Sharing the kinetic energy among the terms of the potential −2/r^(3/2) − 2/√r + ln r

In the continuum in three dimensions, H = −∇² + V(r) (ħ = 1, mass ½), with V(r) = −2/r^(3/2) − 2/√r + ln r. Bound the lowest level E for ℓ = 0, ℓ = 1 and ℓ = 3 by splitting H into three one-term problems. Errors, in brackets, are relative to the kinetic energy.

Bounds are rounded outwards (lower ones down, upper ones up), and the scaled levels ε are rounded down. Errors come from the printed numbers.

Give each term a share x of T = −∇². The lowest level of a sum is at least the sum of the lowest levels, which by scaling are 16ε/x³ for −2/r^(3/2), 2^(4/3) ε/x^(1/3) for −2/√r and [ε − ½ ln(1/x)] for ln r. Each ε is the level for coefficients of unit size. It depends on λ, where the centrifugal term is (λ² − ¼)/r². Validated node counts bound ε from below. The best shares make ⟨T⟩ equal in the pieces' own ground states. Next, λ²/r² can have its own shares y, so that a piece's kinetic part is proportional to x(−d²/dr² − 1/(4r²)) + yλ²/r², and its own λ is λ√(y/x). The best y make the pieces agree on ⟨1/r²⟩ too. Moments are uncertified, as is a piece's slack, which is its energy in the true state minus its lowest level. Errors are measured from the middle of the true level's interval.

For ℓ = 0, λ = 0.5, and the true level has −9.5773 < E < −9.5772, ⟨T⟩ ≈ 19.5 and ⟨1/r²⟩ ≈ 45.8. With ε = −0.29863, −0.438042 and 1.04433, equal shares give −129.0 − 1.6 + 0.5, or E ≥ −131 (623%), and ⟨T⟩ ≈ 1160, 1.59 and 1.50. Shares 0.924, 0.0506 and 0.0254 give −6.057 − 2.984 − 0.792, or E ≥ −9.84 (1.3%), with ⟨T⟩ ≈ 19.7, 19.7 and 19.7, and ⟨1/r²⟩ ≈ 47.4, 34.9 and 32.0. With both kinds of share:
term | x | y | own λ | ε | level | ⟨1/r²⟩ | share of slack
−2/r^(3/2) | 0.869 | 0.9637 | 0.52654 | −0.247225 | −6.0277 | 46.1 | 14%
−2/√r | 0.084 | 0.0257 | 0.27656 | −0.507371 | −2.9193 | 46.1 | 40%
ln r | 0.047 | 0.0106 | 0.23745 | 0.80487 | −0.7239 | 46.0 | 46%
This sums to E ≥ −9.671 (0.48%), so y removes 64% of the error. The radial function exp(−½r/b) has ⟨H⟩ ≈ 0.25/b² − 0.886227/b^(3/2) − 1.32934/√b + 0.922784 + ln b. At b = 0.119 that is 17.654 − 21.589 − 3.854 − 1.206, so E ≤ −8.99 (3.0%). The radial function exp(−½(r/b)^0.74) has ⟨H⟩ ≈ 0.0603332/b² − 0.314975/b^(3/2) − 0.906975/√b + 1.718032 + ln b. At b = 0.0558 that is 19.3771 − 23.8960 − 3.8395 − 1.1679, so E ≤ −9.526 (0.26%).

For ℓ = 1, λ = 1.5, and the true level has −0.48793 < E < −0.48792, ⟨T⟩ ≈ 1.81 and ⟨1/r²⟩ ≈ 0.600. With ε = −0.00265371, −0.286611 and 1.64114, equal shares give −1.146 − 1.042 + 1.092, or E ≥ −1.10 (34%), and ⟨T⟩ ≈ 10.3, 1.04 and 1.50. Shares 0.512, 0.217 and 0.271 give −0.3163 − 1.2018 + 0.9883, or E ≥ −0.530 (2.3%), with ⟨T⟩ ≈ 1.85, 1.85 and 1.85, and ⟨1/r²⟩ ≈ 0.671, 0.580 and 0.554. With both kinds of share:
term | x | y | own λ | ε | level | ⟨1/r²⟩
−2/r^(3/2) | 0.27 | 0.586 | 2.2098 | −0.00037574 | −0.30543 | 0.601
−2/√r | 0.29 | 0.195 | 1.2300 | −0.31384 | −1.19476 | 0.603
ln r | 0.44 | 0.219 | 1.0582 | 1.41942 | 1.00893 | 0.603
This sums to E ≥ −0.4913 (0.19%), so y removes 92% of the error. The radial function r exp(−½r/b) has ⟨H⟩ ≈ 0.25/b² − 0.276946/b^(3/2) − 0.969311/√b + 1.506118 + ln b. At b = 0.371 that is 1.81632 − 1.22556 − 1.59139 + 0.51456, so E ≤ −0.4860 (0.11%).

For ℓ = 3, λ = 3.5, and the true level has 1.191607 < E < 1.191608, ⟨T⟩ ≈ 0.925 and ⟨1/r²⟩ ≈ 0.0641. With ε = −0.000032362, −0.184006 and 2.28414, equal shares give −0.0140 − 0.6687 + 1.7348, or E ≥ 1.052 (15%), and ⟨T⟩ ≈ 0.126, 0.669 and 1.50. Shares 0.202, 0.26 and 0.538 give −0.06282 − 0.72646 + 1.97419, or E ≥ 1.1849 (0.73%), with ⟨T⟩ ≈ 0.933, 0.931 and 0.929, and ⟨1/r²⟩ ≈ 0.0693, 0.0646 and 0.0630. With both kinds of share:
term | x | y | own λ | ε | level | ⟨1/r²⟩
−2/r^(3/2) | 0.069 | 0.221 | 6.2638 | −0.00000125812 | −0.061277 | 0.0643
−2/√r | 0.26 | 0.262 | 3.5134 | −0.183606 | −0.724885 | 0.0640
ln r | 0.671 | 0.517 | 3.0722 | 2.1771 | 1.977607 | 0.0641
This sums to E ≥ 1.19144 (0.018%), so y removes 98% of the error. The radial function r³ exp(−½(r/b)^1.3) has ⟨H⟩ ≈ 1.013571/b² − 0.2608445/b^(3/2) − 0.989202/√b + 1.431464 + ln b. At b = 1.05 that is 0.919339 − 0.242436 − 0.965362 + 1.480254, so E ≤ 1.19180 (0.021%).